Glauber dynamics of the Ising ferromagnet on the sawtooth chain

Every site of the sawtooth chain (each base site has 2 base bonds and 2 slanted bonds; each tip site has 2 slanted bonds) has a spin + or −. A configuration's weight has a factor 5/2 per base bond with equal spins and 4/3 per slanted bond with equal spins. At rate 1 each site is redrawn given the rest. Bound the generator's least nonzero decay rate Δ, for all large periodic systems whose length is a multiple of 6 cells.

All bounds and ranges are rounded outwards (lower limits down, upper ones up). The percentage width comes from the printed bounds.

Dobrushin's bound. A one-site difference between two coupled copies heals at rate 1. It spreads to a neighbour no faster than its influence, the total variation by which it changes that neighbour's law. So Δ ≥ 1 − Σ influence. Throughout, outside neighbours are treated as independent, even if shared or adjacent, which only adds cases. A site's law, as one neighbour (the partner) changes, with one row for each value of its odds:
other neighbours | odds +:− without the partner | P(+) if the partner is +, − | influence
base site, base bond (largest only):
base +, slanted ++ | 40:9 | 100/109, 16/25 | 756/2725
base +, slanted +− | 5:2 | 25/29, 1/2 | 21/58
base +, slanted −− | 45:32 | 225/289, 9/25 | 3024/7225
base −, slanted ++ | 32:45 | 16/25, 64/289 | 3024/7225
base −, slanted +− | 2:5 | 1/2, 4/29 | 21/58
base site, slanted bond (largest only):
base ++, slanted + | 25:3 | 100/109, 25/29 | 175/3161
base ++, slanted − | 75:16 | 25/29, 225/289 | 700/8381
base +−, slanted + | 4:3 | 16/25, 1/2 | 7/50
base +−, slanted − | 3:4 | 1/2, 9/25 | 7/50
base −−, slanted + | 16:75 | 64/289, 4/29 | 700/8381
tip site, slanted bond:
slanted + | 4:3 | 16/25, 1/2 | 7/50
slanted − | 3:4 | 1/2, 9/25 | 7/50
With the largest influences rounded up, weighting base and tip sites 13:4 multiplies each term by the neighbour's weight over the site's, and 1 − max(2·0.4186 + (8/13)·0.14, (13/2)·0.14) gives Δ ≥ 0.0766.

Pairs. Minus the generator is a sum H of projectors hₓ = 1 − (conditional average over site x), which commute unless adjacent, so H² ≥ H + Σ{h,h′} over bonds. Also {h,h′} ≥ −c(th + h′/t) for any t > 0, with c the two sites' maximal correlation given the rest. The largest distinct values:
bond | their odds without each other | joint weights | c²
base | 45:32, 45:32 | [[2025,576], [576,1024]] | 1741824²/(2601·1600·2601·1600) = 0.1752
slanted | 4:3, 4:3 | [[16,9], [9,9]] | 63²/(25·18·25·18) = 49/2500
So the largest c on each bond equals the largest influence, and this gains nothing on Dobrushin.

The coefficient of h may depend on the other sites, which h leaves alone. An exact check shows {h,h′} + ah + a′h′ ≥ 0 with these a, listed by the site's odds without its partner, for partner +, −:
base site, base bond: 40:9 → 0.29, 0.28; 45:32 → 0.42, 0.42; 5:2 → 0.37, 0.36; 32:45 → 0.42, 0.42; 9:40 → 0.28, 0.29; 2:5 → 0.36, 0.37
base site, slanted bond: 25:3 → 0.12, −0.03; 75:16 → 0.11, −0.01; 4:3 → 0.06, 0.05; 3:4 → 0.05, 0.06; 16:75 → −0.01, 0.11; 3:25 → −0.03, 0.12
tip site, slanted bond: 4:3 → 0.41, 0.41; 3:4 → 0.41, 0.41
Over its bonds, a site's a add up, for example, to 2·0.37 − 0.03 + 0.11 = 0.82 amid base ++, slanted +− (base); 2·0.42 − 2·0.01 = 0.82 amid base ++, slanted −− (base); 0.28 + 0.42 + 2·0.06 = 0.82 amid base +−, slanted ++ (base); 0.36 + 0.36 + 0.05 + 0.05 = 0.82 amid base +−, slanted +− (base); 0.42 + 0.28 + 2·0.06 = 0.82 amid base +−, slanted −− (base); 2·0.37 + 0.11 − 0.03 = 0.82 amid base −−, slanted +− (base); 0.41 + 0.41 = 0.82 amid slanted +− (tip). The largest possible sum is 0.82, so Δ ≥ 0.18.

Clusters. A semidefinite program shares the products in H² among the bonds and the connected sets of k sites, so that each set's Σb{h,h′} + Σah is ≥ 0 for every boundary. Then Δ ≥ 1 − Σa, summed over the sets that contain a site.
k | shapes | boundary cases | Δ ≥ (each a constant) | Δ ≥ (each a depends on the neighbours) | unknowns in the latter | seconds
2 | 2 | 33 | 0.0778 | 0.193 | 28 | 0.03
3 | 4 | 163 | 0.145 | 0.221 | 122 | 0.4
4 | 5 | 448 | 0.187 | 0.224 | 230 | 4
Without the positive products of non-neighbours, k = 4 gives 0.221.

Upper bound. Δ ≤ ⟨H²⟩/⟨H⟩ for any test function. Take Σεₓuₓ, with u = 1, −1 on +, − and ε of one sign, of size 4:1 on base and tip sites. With dₓ = hₓuₓ, the ratio is 1 + 2Σ_bonds Re(ε*ε′)⟨dd′⟩/Σ_sites |ε|²⟨d²⟩. Each average lies between its extremes over all boundary conditions of a surrounding patch:
patch | ⟨d²⟩ base | ⟨d²⟩ tip | ⟨dd′⟩ base | ⟨dd′⟩ slanted | Δ ≤
7 sites (0.02 s) | 0.617 to 0.682 | 0.941 to 0.946 | −0.236 to −0.214 | −0.0955 to −0.0863 | 0.307
10 sites (0.03 s) | 0.637 to 0.66 | 0.942 to 0.944 | −0.228 to −0.221 | −0.0923 to −0.0893 | 0.262
14 sites (0.05 s) | 0.646 to 0.651 | 0.9432 to 0.9435 | −0.226 to −0.223 | −0.0911 to −0.0904 | 0.245
20 sites (0.9 s) | 0.6483 to 0.6488 | 0.94334 to 0.94337 | −0.2246 to −0.2244 | −0.09082 to −0.09076 | 0.238
Per cell, the last is 1 + (−32·0.2244 − 16·0.09076)/(16·0.6488 + 0.94337). So 0.224 ≤ Δ ≤ 0.238, a width of 5.9% of the upper bound.